Contact forces on a line: energy bounds for AAABC with masses 3 : 2 : 1

Particles on a continuous line, at zero total momentum, have H = Σpᵢ²/2mᵢ − Σgᵢⱼ δ(xᵢ − xⱼ), with ħ = 1, masses m_A = 3, m_B = 2 and m_C = 1, and couplings g_AA = 1, g_AB = 4, g_AC = −1 and g_BC = 4. Like particles are bosons. Bound the bottom E of the spectrum of AAABC, and test its stability.

Bounds given as decimals are rounded outwards (lower ones down, upper ones up), and decimal values of ε down. Percentages come from the printed numbers.

Pairs. If the kinetic energy is shared out as Σaᵢⱼpᵢⱼ², with pᵢⱼ conjugate to xᵢ − xⱼ, each attractive pair contributes at least −g²/4a. With μ the reduced mass, the naive a = 1/(8μ) drops the pairs' overall motion, and Hall and Post's a = (mᵢ + mⱼ)/(2μΣm) does not. Their optimized version also mixes spectators' momenta into each pᵢⱼ (particles are numbered alphabetically). Percentages are gaps to the best upper bound, relative to its size.
The attractive pairs AA, AB and BC get a = (1/12, 5/48, 3/16) and E ≥ 3 × (−3) + 3 × (−192/5) − 64/3 = −2183/15 (222%), or a = (1/6, 25/144, 3/16) and E ≥ 3 × (−3/2) + 3 × (−576/25) − 64/3 ≥ −94.96 (110%). With p₁₂ = (p₁ − p₂)/2, p₁₄ = (p₁ − p₄)/2 − (7/64)(p₂ + p₃ + p₅) and p₄₅ = (p₄ − p₅)/2 + (62/149)(p₁ + p₂ + p₃), the shares can be a = (0.081207, 0.28479, 0.61856), rounded down, and E ≥ −57.84 (28%).

Orderings. Cut space into the orderings of the particles, and split each contact's g into shares y and y′ for the two orderings that meet there. In one ordering, give the particles numbers u that step up by y from left to right. Completing the squares |∂ᵢΨ + 2mᵢuᵢΨ|², with Σmu shifted to 0, absorbs those shares and leaves the energy ε = −2[Σmu² − (Σmu)²/Σm], so E ≥ min ε. One choice is y = g/2. Another is Barta's, 2mᵢuᵢ = −∂ᵢ ln ψ for ψ = exp(−Σκᵢⱼ|xᵢ − xⱼ|) with κ = μg, and then ε is ψ's local energy. Mirror images are counted together.
Here κ = 3/2 (AA), 24/5 (AB), −3/4 (AC) and 8/3 (BC).
ordering | ε for y = g/2 | 2mu from ψ | its ε
AAABC | −1283/24 | −141/20, −81/20, −21/20, 176/15, 5/12 | −45.71
AAACB | −49/3 | −141/20, −81/20, −21/20, −59/12, 256/15 | −96.11
AABAC | −84 | −141/20, −81/20, 32/15, 171/20, 5/12 | −24.43
AABCA | −449/6 | −141/20, −81/20, 32/15, 23/12, 141/20 | −22.28
AACAB | −21/2 | −141/20, −81/20, −41/12, −51/20, 256/15 | −90.76
AACBA | −1499/24 | −141/20, −81/20, −41/12, 112/15, 141/20 | −39.08
ABAAC | −1883/24 | −141/20, −112/15, 111/20, 171/20, 5/12 | −39.63
ABACA | −441/8 | −141/20, −112/15, 111/20, 23/12, 141/20 | −37.48
ACAAB | −49/3 | −141/20, −23/12, −111/20, −51/20, 256/15 | −89.16
BAAAC | −143/6 | −256/15, 51/20, 111/20, 171/20, 5/12 | −91.31
Halving is limited by AABAC, where u = (0, 1/2, 5/2, 9/2, 4) and E ≥ −2[90 − 24²/12] = −84 (86%). Barta's choice is limited by AAACB, and gives E ≥ −96.11 (113%).

Best shares. Maximizing min ε, with y + y′ ≥ g at each contact, is a convex problem, whose solution is rounded here. The last column compares its multipliers with the orderings' probabilities in the best one-term trial state, each rounded so that they add up to 1.
ordering | y | ε | probability
AAABC | 0.5, 0.5, 2.97, −1.22 | −47.22 | 0.190 / 0.200
AAACB | 0.5, 0.5, −2.66, 5.22 | −47.18 | 0.052 / 0.017
AABAC | 0.5, 1.92, 1.03, −1.06 | −47.10 | 0.205 / 0.260
AABCA | 0.5, 1.77, 0.97, 0.06 | −47.14 | 0.032 / 0.035
AACAB | 0.5, −1.37, 1.66, 3.07 | −47.21 | 0.027 / 0.016
AACBA | 0.5, −1.3, 3.03, 0.93 | −46.87 | 0.028 / 0.025
ABAAC | 0.84, 2.08, 0.5, −0.91 | −46.98 | 0.206 / 0.241
ABACA | 0.73, 2.23, 0.3, −0.09 | −47.24 | 0.032 / 0.032
ACAAB | −0.24, 0.37, 0.5, 3.27 | −47.31 | 0.030 / 0.021
BAAAC | 3.16, 0.5, 0.5, −0.76 | −47.15 | 0.198 / 0.153
So E ≥ −47.31, and with six decimals in y, E ≥ −47.12 (4.4%, 0.1 s).

Upper bounds. The state exp(−Σ c × gap between neighbours) is continuous if each rate c depends only on the two groups that the gap separates, and an ordering then has weight Π1/c, as does its mirror image.
Barta's ψ has c = 141/20 (A|AABC), 256/15 (B|AAAC), 5/12 (C|AAAB), 111/10 (AA|ABC), 871/60 (AB|AAC), 269/30 (AC|AAB) and 243/20 (BC|AAA), and the weighted mean of its unrounded ε gives E ≤ −42.01. Rates (8.9, 14, 1.2, 13, 14, 10, 13) give −44.45, and a sum of six such terms gives −45.13 (7.8 s).

Result. The same method bounds the fragments, whose energies are the break-up thresholds. For the whole cluster, −47.12 ≤ E ≤ −45.13. The thresholds obey E(AAAB) ≥ −45.29, E(AABC) ≥ −27.82, E(AAB) + E(AC) ≥ −24.59 and E(ABC) + E(AA) ≥ −14.92, and the rest are no lower than the last, so stability is not proved.